Two equal rooms joined by three doors

The hard box 0 < x < 8, 0 < y < 6 has a thin hard wall at x = 4, open for 0 < y < 1, 2 < y < 3 and 4 < y < 5. Bound the lowest levels of the continuum −∇².

Bounds, including those on the lowest level's shift, are rounded outwards (lower ones down, upper ones up). Gaps and the shift come from the printed numbers.

Without the wall, the first levels are 25π²/576 = 0.4284 and 13π²/144 = 0.891006. With the doors shut, the first is 13π²/144 = 0.891006. At energy E, the mode sin qy with q = mπ/6 has κ = √(q² − E), and with unit value at the wall and zero at both ends, its slope drops there by D = 2κ coth 4κ.

Weinstein's method lowers the levels by relaxing ψ = 0 on the wall to the single condition ∫gψ dy = 0. Take g = 5 on (1, 1.25), 4 on (1.25, 1.75), 11 on (1.75, 2), 12 on (3, 3.25), 6 on (3.25, 3.75), 10 on (3.75, 4), 7 on (5, 5.25) and 1 on (5.25, 6), so that G = ∫g sin qy dy = [5 cos(q) − cos(5q/4) + 7 cos(7q/4) − 11 cos(2q) + 12 cos(3q) − 6 cos(13q/4) + 4 cos(15q/4) − 10 cos(4q) + 7 cos(5q) − 6 cos(21q/4) − cos(6q)]/q. At E = 0.818:

m | κ | D | G | G²/D ≤
1 | 0.73746i | −7.597 | 13.429 | −23.73
2 | 0.5278 | 1.087 | 0.147 | 0.02
3 | 1.2843 | 2.569 | −0.248 | 0.03
4 | 1.889 | 3.778 | 2.439 | 1.58
5 | 2.457 | 4.914 | −0.011 | 0.01
6 | 3.0086 | 6.017 | −9.2404 | 14.20
7 | 3.552 | 7.104 | 0.145 | 0.01
8 | 4.090 | 8.180 | 4.178 | 2.14
9 | 4.625 | 9.250 | −0.015 | 0.01
10 | 5.157 | 10.31 | 0.840 | 0.07

The later terms add at most 5.37, for a total of at most −0.29. A negative total means that the constraint removes the one level below E, so λ₁ ≥ 0.818. From above, let ψ solve −∇²ψ = Eψ in each room. Across the doors it is piecewise linear, with 0 at the ends and 1 at 0.5, 6 at 2.5 and 4 at 4.5. Its transform is F = [4 sin(q/2) − 2 sin(q) − 12 sin(2q) + 24 sin(5q/2) − 12 sin(3q) − 8 sin(4q) + 16 sin(9q/2) − 8 sin(5q)]/q². At E = 0.846:

m | κ | D | F | F²D ≤
1 | 0.756204i | −12.892 | 4.4161 | −251.4
2 | 0.5006 | 1.038 | −0.244 | 0.1
3 | 1.2733 | 2.547 | −0.336 | 0.3
4 | 1.8816 | 3.763 | −1.974 | 14.7
5 | 2.451 | 4.902 | −0.134 | 0.1
6 | 3.004 | 6.008 | 4.458 | 119.5
7 | 3.548 | 7.096 | −0.116 | 0.1
8 | 4.0866 | 8.173 | −1.481 | 18.0
9 | 4.622 | 9.244 | −0.217 | 0.5
10 | 5.155 | 10.31 | −0.136 | 0.2

The later terms add at most 95.0, for a total of at most −2.9. This has the sign of ∫|∇ψ|² − Eψ², so λ₁ ≤ 0.846. With several functions of each kind the sums become matrices, whose negative eigenvalues count the levels. The first row below starts afresh, with a constant g on each piece of wall and a single hat function in each door, and later rows subdivide these, most finely near the wall's tips. Levels that the first row already fixes to within 0.05% are left out.

functions g, ψ | λ₁ | λ₃ | λ₅ | λ₁'s gap/shift | time
3, 3 | 0.805 to 0.846 | 1.595 to 1.666 | 2.38 to 2.55 | 64% | 0.1 s
11, 8 | 0.819 to 0.836 | 1.636 to 1.655 | 2.442 to 2.506 | 26% | 0.1 s
22, 19 | 0.8245 to 0.8286 | 1.642 to 1.648 | 2.464 to 2.481 | 6.4% | 0.2 s
49, 46 | 0.82631 to 0.82662 | 1.644 to 1.645 | 2.471 to 2.473 | 0.48% | 0.5 s

The shift of λ₁ from the shut room is 0.06438 to 0.06470, and the table divides by the first. This shift is also the splitting from the lowest odd state, since that ignores the doors.